Magnetization steps of spins 1/2 on a sawtooth ring of 9 triangles

All 18 sites have spin s = 1/2. H = Σ J Sᵢ·Sⱼ over 27 bonds:
J = 3 on the path 1–2–…–18, 1–18
J = 1 on 1–3, 1–17, 3–5, 5–7, 7–9, 9–11, 11–13, 13–15, 15–17
Bound the lowest energy E(S) of each total spin. With M the total Sᶻ, which M are provably the ground state's in H − hM?

Bounds on E(S) are rounded outwards (lower ones down, upper ones up). Gaps, steps and percentages come from the printed numbers.

The polarized state has E(9) = 18×0.75 + 9×0.25 = 15.75. A magnon Σ uᵢS⁻ᵢ lowers this by ε if εuᵢ = Σⱼ J sⱼ(uᵢ − uⱼ). Here Σⱼ J sⱼ is 4 on {1,3,5,7,9,11,13,15,17} and 3 on {2,4,6,8,10,12,14,16,18}, which leads to ε(ε − 6)(ε² − (15/2)ε + 45/4)²(ε⁶ − 21ε⁵ + (675/4)ε⁴ − (5133/8)ε³ + (2295/2)ε² − (26325/32)ε + 10125/64)² = 0. The largest ε is 6. Magnons are bosons whose hard cores and SᶻSᶻ repulsion (J > 0) only raise the energy, so E(9 − k) ≥ 15.75 − 6k, and ε is the saturation field. A mode with this ε has u = 1 on {1,3,5,7,9,11,13,15,17} and −1 on {2,4,6,8,10,12,14,16,18}.

For S = 3, split H − 4M into solvable pieces and their symmetry images, whose minima add up to a lower bound. S(A) sums the spins on the sites A, and a ⊗ b → c gives the sizes of two spins and of their sum. M′ is a piece's own M:
  2 S₁·S₂ − 2M′ is least at 1/2 ⊗ 1/2 → 0: 2×(−0.75) − 2×0 = −1.5 [18 images]
  0.5 S(1,2,3)² is least at spin 1/2: 0.5×0.75 = 0.375 [9 images]
Bonds in several pieces get their full J: 2 + 1 = 3 on 1–2 (and bonds equivalent by symmetry). The pieces' fields total 2×2 = 4 on every site. Subtract the squares' s(s+1) terms, 10.125. The sum is −18×1.5 + 9×0.375 − 10.125 = −33.75, so at M = S, E(S) ≥ −33.75 + 4S.

A moment bound minimizes ⟨H⟩ requiring only ⟨O†O⟩ ≥ 0 for spin polynomials O of a given degree (at degree 3, scalars and vectors on connected sites), and that S² acts as S(S+1) in the moments used. From degree 2 it also uses two facts about a sector's lowest state: ⟨[H, Sᵢ·Sⱼ×Sₖ]⟩ = 0, and ⟨[O, [H, O]]⟩ ≥ 0 for O = Σ c Sᵢ·Sⱼ. At S = 3 the sizes are 13 (<0.1 s), 569 (2 s) and 1150 (4 s) moments. Certified bounds on E(S), with the pieces retuned for each S:
S | multiplets | magnons ≥ | pieces ≥ | degree 1 ≥ | degree 2 ≥ | degree 3 ≥ | trial ≤
8 | 17 | 9.750 | 9.250 | −9.751 | 9.394 | 9.723 | 9.750
7 | 135 | 3.750 | 2.750 | −15.084 | 2.980 | 3.646 | 3.792
6 | 663 | −2.250 | −3.750 | −19.751 | −2.983 | −2.228 | −2.052
5 | 2244 | −8.250 | −10.250 | −23.751 | −8.544 | −7.864 | −7.644
4 | 5508 | −14.250 | −16.750 | −27.084 | −13.575 | −12.952 | −12.668
3 | 9996 | −20.250 | −21.750 | −29.751 | −17.648 | −17.059 | −16.808
2 | 13,260 | −26.250 | −24.750 | −31.751 | −20.433 | −20.102 | −19.908
1 | 11,934 | −32.250 | −24.750 | −33.084 | −22.007 | −21.901 | −21.822
0 | 4862 | −38.250 | −24.750 | −33.751 | −22.474 | −22.471 | −22.470

Relative to the spectrum's width, about 15.75 + 22.47 = 38.22, the worst gaps to the trial energies are 41% for magnons (at S = 0), 13% for pieces (at S = 3), 51% for degree 1 (at S = 8), 2.4% for degree 2 (at S = 6) and 0.74% for degree 3 (at S = 4).

M = S is lowest wherever its trial energy − hS is below the lower bound − hS′ of every other spin S′. That proves these steps below saturation:
  M = 0 between h = 0 and −21.901 + 22.47 = 0.569
  M = 1 between h = −21.822 + 22.471 = 0.649 and −20.102 + 21.822 = 1.72
  M = 2 between h = −19.908 + 21.901 = 1.993 and −17.059 + 19.908 = 2.849
  M = 3 between h = −16.808 + 20.102 = 3.294 and −12.952 + 16.808 = 3.856
  M = 4 between h = −12.668 + 17.059 = 4.391 and −7.864 + 12.668 = 4.804
  M = 5 between h = −7.644 + 12.952 = 5.308 and −2.228 + 7.644 = 5.416
The widest of these, at 1/9 of the full M, spans 18% of the saturation field. The table leaves M = 6, 7 and 8 undecided.